Is there a complete gap above band 6 of a tetragonal lattice with space group P4cc?

An atom in the infinite continuum has H = −∇² + V with

V = −1.5 (cos x + cos y) − 2 sin 2z + 2 (sin 2x sin y cos z − sin x sin 2y cos z).

The coordinates are the phases bᵢ·r of the cell's reciprocal basis, so ∇² = ∂x² + ∂y² + 0.75∂z², with energies in units of ħ²b₁²/2m. Reciprocal vectors G = (h, j, l) have integer entries, and |G|² = h² + j² + 0.75l². Bound Δ = min E₇(k) − max E₆(k), over the whole Brillouin zone of the primitive cell.

Bounds are rounded outwards (lower ones down, upper ones up), and squared distances are rounded up. Percentages and bounds on Δ come from the printed numbers, unless marked “before rounding” or “by slope”.

Term by term V ≥ −(1.5×2 + 2×1 + 2×2) = −9, and subdividing the cell proves V ≥ v = −5.01. Treated as separate oscillators (uncertified), the wells give Δ ≈ 0.22.

well at (in units of π) | per primitive cell | V | curvatures κ | quanta √(2κ) | lowest level
(0, 0, 1/4) | 2 | −5.00 | 1.50, 1.50, 6.00 | 1.73, 1.73, 3.46 | −1.54
(0.59, 0.23, 0.19) | 8 | −4.73 | 2.48, 7.37, 8.82 | 2.23, 3.84, 4.20 | 0.41

Symmetry and time reversal leave 1/16 of the zone, a polyhedron with corners Γ = (0, 0, 0), Z = (0, 0, 1/2), X = (1/2, 0, 0), R = (1/2, 0, 1/2), M = (1/2, 1/2, 0) and A = (1/2, 1/2, 1/2), where |k|² ≤ 11/16. Plane waves up to a cutoff give upper bounds. On the rest H(k) ≥ d(G) = (|G| − |k|max)² − 5.01. If every d exceeds 0.3, subtracting Σ V|G⟩⟨G|V/(d − 0.3) over them (Schur) gives a lower matrix, whose levels below 0.3 are lower bounds at every k. Where a coarse search puts the edges, the two matrices give:

G² up to | waves | least d | E₆ at X | E₇ at Γ
3 | 29 | (√4 − 0.829)² − 5.01 ≈ −3.6 | ≤ 0.302, no lower bound | ≤ 0.405, no lower bound
5.75 | 81 | (√6.75 − 0.829)² − 5.01 ≈ −1.9 | ≤ −0.219, no lower bound | ≤ −0.002, no lower bound
9.75 | 147 | (√10 − 0.829)² − 5.01 ≈ 0.4 | [−4.337, −0.416] | [−4.500, −0.124]
14.75 | 277 | (√15.75 − 0.829)² − 5.01 ≈ 4.8 | [−0.493, −0.463] | [−0.196, −0.172]
20 | 455 | (√20.75 − 0.829)² − 5.01 ≈ 8.9 | [−0.4760, −0.4720] | [−0.1816, −0.1789]

With 455 waves, the symmetry points and corners show that Δ ≤ −0.178 + 0.476 = 0.298:

k | levels for V = 0 | lower bands, roughly | E₆ | E₇
Γ | 0, 3/4 (×2), 1 (×4) | −2.04, −1.86, −0.65, −0.65, −0.48 | [−0.483, −0.480] | [−0.182, −0.178]
Z | 3/16 (×2), 19/16 (×8) | −1.95, −1.95, −0.57, −0.57, −0.57 | [−0.573, −0.569] | [−0.133, −0.129]
X | 1/4 (×2), 1 (×4), 5/4 (×4) | −2.02, −1.84, −0.84, −0.68, −0.63 | [−0.476, −0.472] | [−0.115, −0.111]
R | 7/16 (×4), 23/16 (×8) | −1.94, −1.94, −0.76, −0.76, −0.56 | [−0.563, −0.558] | [−0.068, −0.063]
M | 1/2 (×4), 5/4 (×8) | −2.01, −1.83, −0.83, −0.83, −0.66 | [−0.664, −0.660] | [0.109, 0.112]
A | 11/16 (×8) | −1.92, −1.92, −0.75, −0.75, −0.75 | [−0.756, −0.751] | [0.136, 0.144]

In between, use that H(k) − |k|² is affine in k. Cut the domain into eight cells and freeze the six lowest states of each centre. Their top Ritz value is at least E₆ and convex in k, so the corners prove E₆ ≤ −0.251:

corners (worst 6 cells) | top Ritz value there
Γ, X, R, (1/4, 1/4, 1/4) | −0.251, −0.376, −0.410, −0.503
(1/4, 1/4, 1/4), X, R, A | −0.563, −0.261, −0.424, −0.584
Γ, Z, R, (1/4, 1/4, 1/4) | −0.268, −0.434, −0.409, −0.502
(1/4, 1/4, 0), X, M, (1/4, 1/4, 1/4) | −0.565, −0.306, −0.547, −0.557
(1/4, 1/4, 1/4), X, M, (1/2, 1/4, 1/4) | −0.560, −0.306, −0.558, −0.588
Γ, X, (1/4, 1/4, 0), (1/4, 1/4, 1/4) | −0.307, −0.343, −0.547, −0.538

For E₇, cut the domain afresh, and in each cell add to the lower matrix a large multiple of the projector on the centre's six lowest states. That has rank six, so the least eigenvalue μ is still at most E₇. For any point c, μ − |k − c|² is concave in k, so its least value at the corners bounds the whole cell. With rounded entries this gives E₇ ≥ −0.306:

corners (worst 6 cells) | μ there | c | squared distance to c | least difference
Γ, X, (1/4, 1/4, 0), (1/4, 1/4, 1/4) | −0.278, −0.183, −0.006, 0.001 | (0.15, 0, 0) | 0.023, 0.123, 0.073, 0.120 | −0.306
Γ, Z, R, (1/4, 1/4, 1/4) | −0.244, −0.195, −0.125, −0.040 | (0.18, 0, 0.18) | 0.057, 0.110, 0.180, 0.072 | −0.305
(1/4, 1/4, 1/4), Z, R, A | 0.012, −0.269, −0.191, 0.026 | (0.17, 0.03, 0.5) | 0.102, 0.030, 0.110, 0.330 | −0.304
Γ, X, (1/4, 0, 1/4), (1/4, 1/4, 1/4) | −0.270, −0.141, −0.129, −0.036 | (0.12, 0, 0) | 0.015, 0.145, 0.064, 0.127 | −0.286
(1/4, 1/4, 1/4), X, M, A | −0.001, −0.273, 0.067, 0.108 | (0.5, 0.03, 0.03) | 0.148, 0.002, 0.222, 0.387 | −0.279
(1/4, 1/4, 0), X, M, (1/4, 1/4, 1/4) | 0.003, −0.247, 0.051, 0.009 | X | 0.125, 0, 0.250, 0.172 | −0.247

Conversely, E₆ ≥ −0.4760 at X and E₇ ≤ −0.1789 at Γ, so Δ ≤ 0.2971. The slack is the distance to that, as a share of its size. Now bisect the worst cell repeatedly, each half keeping its parent's bound if that is better. Here the corner values and distances aren't rounded. For comparison, the last column uses only that √(E + 5.01) has slope at most 1 in k, with at least as many cells.

cells | max E₆ ≤ | min E₇ ≥ | Δ ≥ | slack | time | Δ ≥, by slope
3 + 3 | −0.110 | −0.374 | −0.264 | 189% | 1.8 s | −3.497
8 + 8 | −0.251 | −0.302 | −0.051 | 117% | 6.0 s | −2.635
40 + 40 | −0.410 | −0.199 | 0.211 | 29% | 34 s | −1.363
200 + 200 | −0.465 | −0.182 | 0.283 | 4.7% | 160 s | −0.578
800 + 200 | −0.4720 | −0.1816 | 0.2904 | 2.3% | 230 s | −0.181

So 0.2904 ≤ Δ ≤ 0.2971, and the gap is complete. Before rounding, the cutoff's uncertainty in the two levels behind the upper bound makes up nearly all of this interval. The cells that could still hold the edges are too spread out to locate them. The oscillator estimate is about 0.74 to 0.76 times the gap.

The same proof at other depths gives:

V scaled by | max E₆ | min E₇ | Δ
0.25 | [1.212, 1.244] | [0.812, 0.814] | [−0.432, −0.398]
0.5 | [0.809, 0.835] | [0.720, 0.734] | [−0.115, −0.075]
0.75 | [0.230, 0.238] | [0.318, 0.320] | [0.080, 0.090]
1 | [−0.4760, −0.4720] | [−0.1816, −0.1789] | [0.2904, 0.2971]

The gap opens between 0.5 and 0.75 times this depth.